Free energy of a spin-1/2 Heisenberg cluster on a prism over a 6-gon

Quantum spins a, b, c, d, e, f, g, h, i, j, k, l of size 1/2 have H = ΣJ S·S′ = a·b + a·f + a·g + b·c + b·h + c·d + c·i + d·e + d·j + e·f + e·k + f·l + g·h + g·l + h·i + i·j + j·k + k·l. With ħ and Boltzmann's constant 1, bound F = −T ln Z at T = 1.

Bounds are rounded outwards (lower ones down, upper ones up), and the gaps between them come from the printed numbers.

There are 2¹² = 4096 states. With X = S(S + 1) = 3/4, the means mₙ of Hⁿ over them are m₁ = 0, m₂ = ΣJ²XX′/3 = (18×(3/4)²)/3 = 27/8 and, with no triangles, m₃ = −ΣJ³XX′/6 = −(18×(3/4)²)/6 = −27/16. Exact integer traces give the next ones as 513/16, −1575/32, 999/2, −90783/64.

Adding angular momenta, b·(a + c + h) ≥ −5/4, f·(a + e + l) ≥ −5/4, g·(a + h + l) ≥ −5/4, d·(c + e + j) ≥ −5/4, i·(c + h + j) ≥ −5/4 and k·(e + j + l) ≥ −5/4, so H ≥ −15/2. Parallel spins give the ceiling 9/2.

Z/4096 is the mean over the spectrum of φ(x) = exp(−x), whose derivatives alternate in sign. A Gauss, Radau or Lobatto rule replaces the spectrum by a few weighted nodes with the same first K moments. It fixes none, one or both of those two ends as nodes, and the others are the roots of an orthogonal polynomial. By Hermite's remainder it overestimates Z if it has a node at −15/2, and otherwise underestimates it.
K = 2: Radau gives (3/53) φ(−15/2) + (50/53) φ(9/20) ≈ 102.3 + 0.6, so F ≥ −12.952.
   Radau gives (6/7) φ(−3/4) + (1/7) φ(9/2) ≈ 1.815 + 0.002, so F ≤ −8.914.
K = 3: Lobatto gives (51/2080) φ(−15/2) + 0.8803 φ(−5/18) + (131/1376) φ(9/2) ≈ 44.33 + 1.16 + 0.001, so F ≥ −12.136.
   Gauss, from the roots of 8x² + 4x − 27, gives 0.4326 φ((−1 − √55)/4) + 0.5674 φ((−1 + √55)/4) ≈ 3.547 + 0.114, so F ≤ −9.615.
K = 4: Radau, from the roots of 524x² − 208x − 1557, gives 0.007175 φ(−15/2) + 0.5377 φ(−1.537) + 0.4551 φ(1.934) ≈ 12.97 + 2.50 + 0.07, so F ≥ −11.062.
   Radau, from the roots of 68x² + 128x − 159, gives 0.27781 φ(−2.7367) + 0.6829 φ(0.8544) + (47/1196) φ(9/2) ≈ 4.288 + 0.291 + 0.0004, so F ≤ −9.839.
K = 5: Lobatto, from the roots of 2706x² + 2553x − 7033, gives 0.0035698 φ(−15/2) + 0.37762 φ(−2.1515) + 0.5910 φ(1.208) + 0.02784 φ(9/2) ≈ 6.454 + 3.247 + 0.177 + 0.0003, so F ≥ −10.609.
   Gauss, from the roots of 1128x³ + 1564x² − 9934x − 3375, gives 0.1264862 φ(−3.601273) + 0.61517 φ(−0.32689) + 0.2583 φ(2.542) ≈ 4.6351 + 0.8530 + 0.0203, so F ≤ −10.024.
K = 6: Radau, from the roots of x³ + 0.028407x² − 8.2676x + 1.0435, gives 0.0015345 φ(−15/2) + 0.20408 φ(−2.9504) + 0.6021 φ(0.1265) + 0.1923 φ(2.796) ≈ 2.774 + 3.901 + 0.531 + 0.012, so F ≥ −10.295.
   Radau, from the roots of x³ + 3.32543x² − 5.15703x − 7.52564, gives 0.071052 φ(−4.1327) + 0.50835 φ(−1.005) + 0.40486 φ(1.812) + 0.015737 φ(9/2) ≈ 4.430 + 1.389 + 0.066 + 0.0002, so F ≤ −10.090.

Twenty traces took 32 s. Gaps are relative to −T ln 4096 − F, which is 1.83 at the last row's midpoint, and some odd K are skipped.
K | F ≥ | F ≤ | gap
6 | −10.295 | −10.090 | 11%
7 | −10.201 | −10.128 | 4.0%
8 | −10.165 | −10.142 | 1.3%
9 | −10.1540 | −10.1474 | 0.36%
10 | −10.1512 | −10.1493 | 0.10%
12 | −10.150104 | −10.150004 | 0.0055%
14 | −10.1500434 | −10.1500394 | 0.00022%
15 | −10.15004114 | −10.15004046 | 3.7×10⁻⁵%
For the lower bound at K = 6, the bond-by-bond floor −27/2 gives −11.702, and the floor −7.02 from a certified diagonalization gives −10.258.

The susceptibility has χT = tr M²e^(−H/T)/Z, with M = ΣSᶻ. The same rules bound that trace, on the spectrum weighted by M², and it is divided by the opposite bound on Z. The mean of M² over all states is ΣX/3 = 3, that of M²H is (2/9)ΣJXX′ = 9/4, and higher powers of H give 45/4, 279/16, 1653/16, 5967/32. With K = 12:
T | F ≥ | F ≤ | χT ≥ | χT ≤
4 | −33.709 | −33.708 | 2.473 | 2.474
2 | −17.535 | −17.534 | 2.019 | 2.020
1 | −10.151 | −10.150 | 1.323 | 1.325
1/2 | −7.59 | −7.54 | 0.52 | 0.62
1/4 | −7.33 | −6.93 | 0.02 | 1.84